Searching for the best lower bound from a fixed number of operators: the π and unpaired electrons of the radical C=C[NH] with its H4–C1–C2–N dihedral at 80°

The radical C₂H₄N (SMILES C=C[NH], with its heavy atoms numbered from the left), turned about its C1–C2 bond so that the dihedral H4–C1–C2–N is 80° (from 0°). Bond lengths in Å: C2–N 1.30. We keep 3 electrons in 3 atom-centred combinations of ROHF/cc-pVDZ orbitals of the doublet, and freeze the other 20. They are 1 = p(C1), 2 = p(C2), 3 = p(N).

Let a_p and b_p remove an up and a down electron from orbital p, and E_pq = a_p†a_q + b_p†b_q. Then H = Σ h_pq E_pq + ½ Σ (pq|rs) (E_pq E_rs − δ_qr E_ps) is defined by these rounded integrals, with h_pq = h_qp and (pq|rs) = (qp|rs) = (rs|pq). Any others are set to zero. That can drop small repulsion integrals, apart from their mean field, which we add to h. With that and the rounding, this H is only a model of the active space. Energies are in millihartree.
h11 = −897, h22 = −996, h33 = −1048, h12 = −23, h13 = 3, h23 = −158
(11|11) = 530, (11|22) = 313, (11|33) = 225, (22|22) = 617, (22|33) = 355, (33|33) = 702
(13|13) = 2, (23|23) = 7
(11|13) = 2, (11|23) = −7, (22|12) = −2, (22|23) = −13, (33|12) = −2, (33|13) = 2, (33|23) = −15

E₀ is the lowest energy of this finite-basis H for 3 electrons with total spin 1/2. ⟨H⟩ is linear in the moments γ_pq = ⟨E_pq⟩ and Γ(pq|rs) = ⟨E_pq E_rs⟩ − δ_qr γ_ps, the spin-free one- and two-electron reduced density matrices (RDMs). As H is real, we can take the state to be real, with γ_pq = γ_qp and Γ(pq|rs) = Γ(rs|pq) = Γ(qp|sr). Minimizing ⟨H⟩ over all values of the moments that meet a chosen set of necessary conditions is a semidefinite program, and gives a lower bound (the variational 2-RDM method, or bootstrap).

Our operators are the excitations E_pq, the triplet excitations M_pq = √6 b_p†a_q, the singlet pairs S_pq = b_q a_p + b_p a_q, the triplet pairs T_pq = √6 a_q a_p, the hole pairs S† and T†, and c_p = √2 a_p and c†. The square roots only clear fractions. Averaging a state over all directions of its spin leaves γ and Γ unchanged, so we always do so, for trial states too. Then γ and Γ determine the averages of our operators' products. Normal ordering gives
⟨E_pq†E_rs⟩ = δ_pr γ_qs + Γ(qp|rs)
⟨S_pq†S_rs⟩ = Γ(pr|qs) + Γ(ps|qr)
⟨T_pq†T_rs⟩ = Γ(pr|qs) − Γ(ps|qr)
For holes, add 2δ_pq w_rs + 2δ_rs w_pq − δ_ps w_rq − δ_rq w_ps to each Γ(pq|rs), where w = δ − γ.

The N-representability conditions that we impose are:
- Sum rules, two for the number of electrons and one for the total spin: Σ γ_pp = 3, Σ_r Γ(pq|rr) = 2γ_pq and Σ Γ(pq|qp) = 0.
- Box bounds: 0 ≤ γ_pp ≤ 2, 0 ≤ Γ(pp|qq) ≤ 4, and any other γ is within ±1 and Γ within ±2.
- ⟨A†A⟩ ≥ 0 for each single operator A above.
- The square O†O has ⟨O†O⟩ ≥ 0 for every real combination O of the operators in a chosen basis, so that their moment matrix ⟨A†B⟩ is positive semidefinite. It has a block for each type of operator, and the constant 1 counts as type E. Complete blocks give the P (S, T), Q (S†, T†) and G (E, M) conditions.

This H is small enough to diagonalize, so we do that first. To make a trial state, we take the main kets of the exact lowest state, and optimize and round their amplitudes. This trial state, which we don't normalize, gives an upper bound. In its kets, pq creates the singlet pair a_p†b_q† + a_q†b_p†, pp creates a_p†b_p†, and a lone p creates a_p†.
ψ = 100|23 1⟩ + 81|33 1⟩ + 55|22 1⟩ − 7|22 3⟩ + 7|33 2⟩ − 6|11 3⟩ − 3|11 2⟩
Its energy is U ≈ −2286.526, and its correlation energy, counted from the determinant of its most occupied natural orbitals, is 29. The orbitals hold 1.00, 0.88 and 1.12 electrons. By the gap we mean U minus the lower bound, and by a gain or loss a rise or fall of the lower bound. We also solve with complete blocks beforehand, and use that bound and E₀ to judge our progress and decide when to stop.

We start with these operators in the basis:
Complete blocks: M
The bound is then −2334.2.

We may add 8 operators, and want the smallest gap. We first choose them greedily. At each step we look for single operators or small groups that would rule out the current minimizer, and shortlist them, mainly by cheap estimates that use ψ. We try each candidate by solving again, and keep the one that raises the bound most per operator. Those that we show or work through are picked afterwards: the winner, and a sample that favours large gains and violations. Choices are made before rounding, and ties or very near ties are broken arbitrarily. Gains, losses and computed bounds follow from the rounded gaps, so a very small gain or loss shows as zero. Moments, matrix entries, weights and other diagnostics are each rounded from unrounded values, so they can disagree in the last digits, or show as zero when small. Numbers are computed in floating point unless they are called proved. Proved bounds are rounded outwards, and the windows between them come from the printed numbers, as do percentages. By the minimizer we mean the optimal moments, taken near their analytic centre if they aren't unique.

The dual solution is a certificate: it writes ⟨H⟩ as the bound plus nonnegative terms, such as weighted squares. A term's slack is its value in ψ, so the slacks add up to the gap and show where the bound, or ψ, falls short. In a tight certificate, an operator's square can therefore have a large weight only if the operator nearly annihilates ψ. A certificate's split into squares isn't unique, so squares that we quote in different places can come from different splits.

Step 1. The gap is 47.7. We try 22 candidates, and show 7.
Terms with most slack, taking at most one from each block: the square of S33† with weight 53 has 21; the square of M13 − 0.98 M12 − 0.17 M31 − 0.17 M21 + … with weight 35 has 9.
(a) The minimizer has Γ(33|33) = 0 (0.44 in ψ). For A = E33, B = E11 and C = E32,
⟨A†A⟩ = γ33 + Γ(33|33) = 1
⟨A†B⟩ = Γ(11|33) = 1.06, ⟨B†B⟩ = γ11 + Γ(11|11) = 1
⟨A†C⟩ = γ23 + Γ(23|33) = 1.24, ⟨B†C⟩ = Γ(11|23) = 0.82, ⟨C†C⟩ = γ22 + Γ(23|32) = 1.44
So O = A − 0.6B − 0.5C has ⟨O†O⟩ = −0.30, against 0.059 in ψ.
Adding E11, E32 and E33 gains 17.3.
(b) The minimizer has Γ(33|33) = 0 (0.44 in ψ), γ22 = 1, γ23 = 0.82, γ33 = 1, Γ(22|33) = 0.94, Γ(23|32) = 0.44 and Γ(23|33) = 0.42. For O = S33† + 0.5 S23†,
⟨O†O⟩ = [4 − 4γ33 + 2Γ(33|33)] + 0.25[2 − γ22 − γ33 + Γ(22|33) + Γ(23|32)] + [2Γ(23|33) − 2γ23] = 0.00 + 0.35 − 0.80 = −0.45, against 0.004 in ψ.
Adding S23† and S33† gains 32.3.
Gains from other candidates: E22, E32 and E33 → 23.8; S22 and S23 → 3.2; S23 and S33 → 29.3; S11† and S12† → 0.4; T12† and T13† → 0.1.
We keep S23† and S33†. To see why S33† and S23† go together, note that S33†|22 1⟩ = −S23†|23 1⟩. These kets have amplitudes 55 and 100 in ψ, so they cancel in S33† + 0.55 S23†. Its square averages to 0.0003 in ψ, against 0.41 for S33† alone. The new certificate has S23† in the square of S33† + 0.49 S23†, with weight 107, and its cross terms with S23† supply −210 of the coefficient −316 of γ23 in ⟨H⟩.

Step 2. The gap is 15.40. We try 21 candidates, and show 10.
(a) The minimizer has Γ(33|33) = 0.334 (0.44 in ψ), Γ(23|32) = 0.49 (0.67 in ψ; coefficient 7 in ⟨H⟩, counting every term with this moment), Γ(22|33) = 0.83 and Γ(23|33) = 0.514. For O = S33 − 0.7 S23,
⟨O†O⟩ = 2Γ(33|33) + 0.49[Γ(22|33) + Γ(23|32)] − 2.8Γ(23|33) = 0.668 + 0.647 − 1.439 = −0.124, against 0.020 in ψ.
Adding S23 and S33 gains 2.45.
(b) The minimizer has Γ(22|22) = 0 (0.21 in ψ), γ22 = 0.912 (0.881 in ψ), γ23 = 0.84, γ33 = 1.09 and Γ(22|23) = 0.36. For O = S22† + 0.6 S23†,
⟨O†O⟩ = [4 − 4γ22 + 2Γ(22|22)] + 0.36[2 − γ22 − γ33 + Γ(22|33) + Γ(23|32)] + 1.2[2Γ(22|23) − 2γ23] = 0.35 + 0.47 − 1.15 = −0.33, against 0.063 in ψ.
Adding S22† gains 3.74.
(c) For O = S22 − 0.4 S23,
⟨O†O⟩ = 2Γ(22|22) + 0.16[Γ(22|33) + Γ(23|32)] − 1.6Γ(22|23) = 0.00 + 0.21 − 0.58 = −0.37, against 0.035 in ψ.
Adding S22 and S23 gains 3.89.
Gains from other candidates: E11 and E22 → 0.22; E11, E22 and E23 → 2.37; E11, E22 and E32 → 1.22; S11 and S12 → 0.26; S11† → 0.06; T12† and T13† → 0.65; T12†, T13† and T23† → 0.83.
We keep S22†, which puts a singlet pair into p(C2). The operator S22† + 1.1 S23† puts an electron into the bonding combination of p(C2) and p(N), φ2 + 1.1φ3 (where φ_p is orbital p), which already holds 1.93 electrons. So its square averages to only 0.12 in ψ, against 0.89 for S22† alone. The new certificate has S22† in the square of S22† + S23† + 0.48 S33†, with weight 21, and its cross terms with S22† supply −83 of the coefficient −316 of γ23 in ⟨H⟩.

Step 3. The gap is 11.66. We try 17 candidates, and show 11.
(a) The minimizer has Γ(33|33) = 0.31 (0.44 in ψ), Γ(23|32) = 0.51 (0.67 in ψ; coefficient 7 in ⟨H⟩), Γ(23|23) = 0.24 (0.30 in ψ; coefficient 7 in ⟨H⟩), Γ(22|22) = 0.20, Γ(22|23) = 0.38, Γ(22|33) = 0.74 and Γ(23|33) = 0.55. For O = S23 − S33 − 0.4 S22,
⟨O†O⟩ = [Γ(22|33) + Γ(23|32)] + 2Γ(33|33) + 0.32Γ(22|22) − 4Γ(23|33) − 1.6Γ(22|23) + 1.6Γ(23|23) = 1.25 + 0.62 + 0.06 − 2.20 − 0.61 + 0.38 = −0.50, against 0.003 in ψ.
Adding S22, S23 and S33 gains 7.92.
(b) The minimizer has Γ(12|12) = 0.033 (0.003 in ψ; coefficient 0 in ⟨H⟩) and Γ(11|11) = 0. For O = S11 − 0.2 S22,
⟨O†O⟩ = 2Γ(11|11) + 0.08Γ(22|22) − 0.8Γ(12|12) = 0.0000 + 0.0160 − 0.0264 = −0.0104, against 0.020 in ψ.
Adding S11 and S22 gains 0.07.
(c) The minimizer has γ22 = 0.92 (0.88 in ψ) and Γ(12|12) = 0.033 (0.003 in ψ; coefficient 0 in ⟨H⟩). For A = S11†, B = S22† and C = S23†,
⟨A†A⟩ = 4 − 4γ11 + 2Γ(11|11) = 0
⟨A†B⟩ = 2Γ(12|12) = 0.07, ⟨B†B⟩ = 4 − 4γ22 + 2Γ(22|22) = 0.73
⟨A†C⟩ = 2Γ(12|13) = 0.06, ⟨B†C⟩ = −2γ23 + 2Γ(22|23) = −0.95, ⟨C†C⟩ = 2 − γ22 − γ33 + Γ(22|33) + Γ(23|32) = 1.25
So O = A − 0.8B − 0.6C has ⟨O†O⟩ = −0.18, against 0.008 in ψ.
Adding S11† gains 0.63.
Gains from other candidates: E11, E32 and E33 → 2.47; S11 and S12 → 0.77; S11 and S13 → 0.27; S22 and S23 → 0.39; S23 and S33 → 4.52; S11† and S13† → 2.90; S13† → 0.11; T12† and T13† → 1.10.
We keep S22, S23 and S33. The operator S23 − 0.9 S33 takes an electron from the antibonding combination of p(C2) and p(N), φ2 − 0.9φ3, which holds only 0.08 electrons. So its square averages to only 0.10 in ψ, against 1.3 for S23 alone. The new certificate has S23 in the square of S23 − 0.78 S33 − 0.7 S22, with weight 67.

Step 4. The gap is 3.74. We try 10 candidates, and show 8.
Terms with most slack: the square of M32 + 0.91 M23 − 0.23 M22 + 0.2 M12 + … with weight 25 has 1.4; the square of S11† with weight 48 has 0.6.
(a) The minimizer has Γ(12|33) = 0.233 (0.08 in ψ; coefficient −4 in ⟨H⟩), Γ(13|32) = −0.104 (−0.05 in ψ; coefficient 0 in ⟨H⟩), Γ(11|33) = 1.12, Γ(13|31) = −0.73, Γ(22|33) = 0.685 and Γ(23|32) = 0.654. For O = T23 − 0.2 T13,
⟨O†O⟩ = [Γ(22|33) − Γ(23|32)] + 0.04[Γ(11|33) − Γ(13|31)] − 0.4[Γ(12|33) − Γ(13|32)] = 0.031 + 0.074 − 0.135 = −0.030, against 0.026 in ψ.
Adding T13 and T23 gains 0.51.
(b) The minimizer has Γ(12|32) = 0.068 (0.03 in ψ; coefficient 0 in ⟨H⟩), Γ(13|33) = −0.004, Γ(22|22) = 0.203, Γ(23|23) = 0.287 and Γ(33|33) = 0.427. For O = S22 − 0.7 S33 − 0.4 S13,
⟨O†O⟩ = 2Γ(22|22) + 0.98Γ(33|33) + 0.16[Γ(11|33) + Γ(13|31)] − 2.8Γ(23|23) − 1.6Γ(12|32) + 1.12Γ(13|33) = 0.406 + 0.418 + 0.062 − 0.804 − 0.109 − 0.004 = −0.031, against 0.043 in ψ.
Adding S13 gains 1.33.
(c) The minimizer has Γ(13|13) = 0.11 (0.00 in ψ; coefficient 2 in ⟨H⟩). For A = S11†, B = S33† and C = S23†,
⟨A†A⟩ = 4 − 4γ11 + 2Γ(11|11) = 0
⟨A†B⟩ = 2Γ(13|13) = 0.22, ⟨B†B⟩ = 4 − 4γ33 + 2Γ(33|33) = 0.40
⟨A†C⟩ = 2Γ(12|13) = 0.00, ⟨B†C⟩ = −2γ23 + 2Γ(23|33) = −0.73, ⟨C†C⟩ = 2 − γ22 − γ33 + Γ(22|33) + Γ(23|32) = 1.34
So O = A − 0.9B − 0.4C has ⟨O†O⟩ = −0.38, against 0.030 in ψ.
Adding S11† gains 0.55.
Gains from other candidates: S11 → 0.68; S12 → 1.21; S12† → 0.61; S13† → 0.46; T12† and T23† → 0.31.
We keep S13, which takes a singlet pair from p(C1) and p(N).

Step 5. The gap is 2.407. We try 5 candidates.
Slack in each block or other part of the certificate, leaving out any that rounds to zero: box bounds 0.15, single operators 0.60, M 1.29, S 0.35, S† 0.02.
Terms with most slack: the square of M33 + 0.62 M22 + 0.59 M23 + 0.23 M13 + … with weight 22 has 0.7; the square of S11† with weight 34 has 0.44; the square of S22 − 0.5 S33 − 0.2 S13 − 0.14 S23 with weight 61 has 0.34.
As a check, we then solve for each operator not yet in block S, with these gains: S11 → 1.071; S12 → 0.334.
And for each not yet in block S†: S11† → 0.178; S12† → 0.176; S13† → 0.029.
The best of these is also the best of our candidates. We keep S11, which takes a singlet pair from p(C1). The new certificate has S11 in the square of S11 − 0.08 S13 + 0.04 S33 − 0.03 S22, with weight 64.

With 8 operators added, the bound is −2287.862 and the gap is 1.336.

Later choices can make earlier ones redundant, so we next try swaps. We take out each of the added operators in turn, try up to 20 likely others in its place, and list the best of them. For up to seven rounds we make the best swap, unless it gains very little. After the first round, a table may show only the best swap and a random sample of the others.

Swap 1. The gap is 1.336.
Slack by part: single operators 0.32, M 0.64, S 0.36, S† 0.02.
take out | gap without it | put in | gap then
S11 | 2.407 | S12 | 2.073
S13 | 3.06 | S12 | 1.513
S22 | 3.49 | S12† | 2.789
S23 | 10.38 | S12 | 8.68
S33 | 7.91 | S12 | 5.97
S22† | 1.361 | S12 | 1.129
S23† | 8.46 | S12† | 7.66
S33† | 14.81 | S13† | 13.90
Without S22†, the minimizer has Γ(11|12) = 0.040 (0.026 in ψ; coefficient 0 in ⟨H⟩), Γ(12|31) = −0.425 (−0.458 in ψ; coefficient 0 in ⟨H⟩), Γ(11|11) = 0.002, Γ(11|13) = 0.022, Γ(11|22) = 0.881, Γ(11|23) = 0.907, Γ(11|33) = 1.12, Γ(12|21) = −0.384 and Γ(13|31) = −0.60. For O = S11 − 0.5 S12 + 0.4 S13,
⟨O†O⟩ = 2Γ(11|11) + 0.25[Γ(11|22) + Γ(12|21)] + 0.16[Γ(11|33) + Γ(13|31)] − 2Γ(11|12) + 1.6Γ(11|13) − 0.4[Γ(11|23) + Γ(12|31)] = 0.004 + 0.124 + 0.083 − 0.080 + 0.035 − 0.193 = −0.027, against 0.013 in ψ.
We swap S22† for S12.

Swap 2. The gap is 1.129.
Terms with most slack: the square of S11† with weight 26 has 0.35; the square of M23 − 0.61 M22 + 0.21 M21 + 0.21 M33 + … with weight 28 has 0.32; the square of S22 − 0.9 S23 + 0.67 S11 + 0.46 S33 + … with weight 42 has 0.12.
take out | gap without it | put in | gap then
S11 | 3.37 | S22† | 2.073
S12 | 1.361 | S12† | 1.310
S13 | 1.788 | S12† | 1.425
S22 | 10.85 | S22† | 3.06
S23 | 8.69 | S13† | 8.28
S33 | 6.69 | S22† | 5.97
S23† | 14.49 | S22† | 7.97
S33† | 14.49 | S22† | 14.49
These swaps would gain very little, if anything, so we stop.

A greedy search favours the blocks that it has already opened. So for each block that lacks more than 3 operators at the start, we also try filling it first, and using the others only once it stops gaining. In both stages we undo any last steps that gain little per operator. These are the operators picked, with the gap after each:
Block E first: E22, E23, E32 and E33 → 14.04; the constant → 7.70; E21 → 4.08; E12 → 0.984; E13 → 0.886.
Block S first: S23 and S33 → 18.44; S22 → 17.83; S11 → 16.75; S13 → 14.81; S12 → 14.49; S23† and S33† → 1.129.
Block S† first: S23† and S33† → 15.40; S22† → 11.66; S11† and S13† → 8.76; S12† → 7.60; S23 and S33 → 1.011.
We also try a beam search, with a tighter shortlist. It extends each basis by only its most promising candidates, and keeps the best four such bases of each size, counting those with equal gaps as one. It picks these, with the gap after each: S23† and S33† → 15.40; S22† → 11.66; S11† → 11.03; S13† → 8.76; S23 and S33 → 2.203; S12† → 1.011.

We can also work downwards, by completing blocks and then repeatedly dropping the new operators that the certificate needs least, until few enough are left:
blocks completed | new operators | gap with them all | left after pruning | gap
E | 10 | 0.832 | 1, E12, E21, E22, E23, E31, E32, E33 | 0.949
all | 34 | 0.096 | S11, S12, S22, S23, S11†, S12†, S23†, S33† | 4.01

The best choice that we kept is the constant, E12, E13, E21, E22, E23, E32 and E33, with a gap of 0.886 against the greedy 1.336. It has 0 operators in common with the greedy choice.

Completing every block, which gives all of P, Q and G, would leave a gap of 0.096. Adding the T1 and T2 conditions as well, ⟨O†O + OO†⟩ ≥ 0 for every cubic O, would leave 0.067.

The sum-of-squares certificate for the conditions that we chose, rounded to rational numbers and verified in exact arithmetic, proves E₀ ≥ −2287.413. These are some of its main squares:
weight | operator | slack
426 | E33 + 0.56 E22 − 0.19 E32 − 1.54 + … | 0.09
173 | E22 + 0.39 E32 − 0.28 E23 − 0.98 + … | 0.07
50 | M32 − 0.37 M33 + 0.35 M22 − 0.21 M23 + … | 0.14
22 | M23 − 0.57 M22 + 0.24 M33 − 0.13 M31 + … | 0.21
4.2 | M22 + 0.99 M33 + 0.43 M12 − 0.24 M13 + … | 0.29
0.20 | M31 + 0.77 M21 − 0.59 M13 + 0.27 M12 + … | 0.09
The sum E22 + E33 counts the electrons in p(C2) and p(N) together, and that number fluctuates much less than its parts: its variance is 0.0048 in ψ, against 0.31 for E33 alone.

With the trial state, we have proved −2287.413 ≤ E₀ ≤ −2286.526, a window of 0.887, or 3.1% of ψ's correlation energy. Our earlier diagonalization gave E₀ ≈ −2286.593, so the lower bound is off by 0.820 and the upper by 0.067.